A bound from hypervirial identities for a quadratic-plus-cubic potential in three dimensions

A particle in three dimensions has H = −∇² + V with V = 4r³ + 2r² (ħ²/2m = 1). E₀ is its lowest energy with angular momentum ℓ = 2. Bound E₀ from below using only the relations between the moments of an eigenstate.

Bounds are rounded outwards (lower ones down, upper ones up). Gaps and percentages come from the rounded numbers as printed.

Writing ψ = r²Yf(r), with Y a spherical harmonic, makes f a radial function in 7 dimensions, with ∇²f = f″ + 6f′/r and weight r⁶.

In an eigenstate the commutator of H with rⁿ⁺¹ d/dr averages to zero. Eliminating f′² by the equation of motion leaves E⟨rⁿ⟩ = ⟨rⁿV + rⁿ⁺¹V′/(2n + 2)⟩ − (n(n − 5)(n + 5)/(4(n + 1)))⟨rⁿ⁻²⟩. A combination of these reads E⟨w⟩ = ⟨wU⟩, and if its weight w(r) is positive then E ≥ inf U.

Here
  n = 1: E⟨r⟩ = ⟨7r⁴ + 3r³ + 3/r⟩
The weight w = r gives wU = 7r⁴ + 3r³ + 3/r, and
  r²(U − 39/4) = 7r⁵ + 3r⁴ − 39r²/4 + 3 = (r − 3/4)²(7r³ + 27r²/2 + 261r/16 + 663/256) + (1161/256)(r − 7/12)² ≥ 0
so E₀ ≥ 39/4 = 9.75.

Upper bound. The mean energy of any trial state is at least E₀. The state f = e^(−a²r²/2) has ⟨rⁿ⁺²⟩/⟨rⁿ⟩ = (n + 7)/(2a²) and ⟨r⟩ = 16/(5√π·a), and kinetic energy 7a²/2. So ⟨H⟩ = 7a²/2 + 256/(5√π·a³) + 7/a², which has a minimum near a = 1.74, and a = 9/5 gives E₀ ≤ 567/50 + 6400/(729√π) + 175/81 < 18.46.

So 9.75 ≤ E₀ ≤ 18.46, a gap of 47% of the height above the bottom of the well. Numerically (uncertified) E₀ ≈ 18.372. On the same scale the lower bound misses it by 47%, and the upper by 0.48%.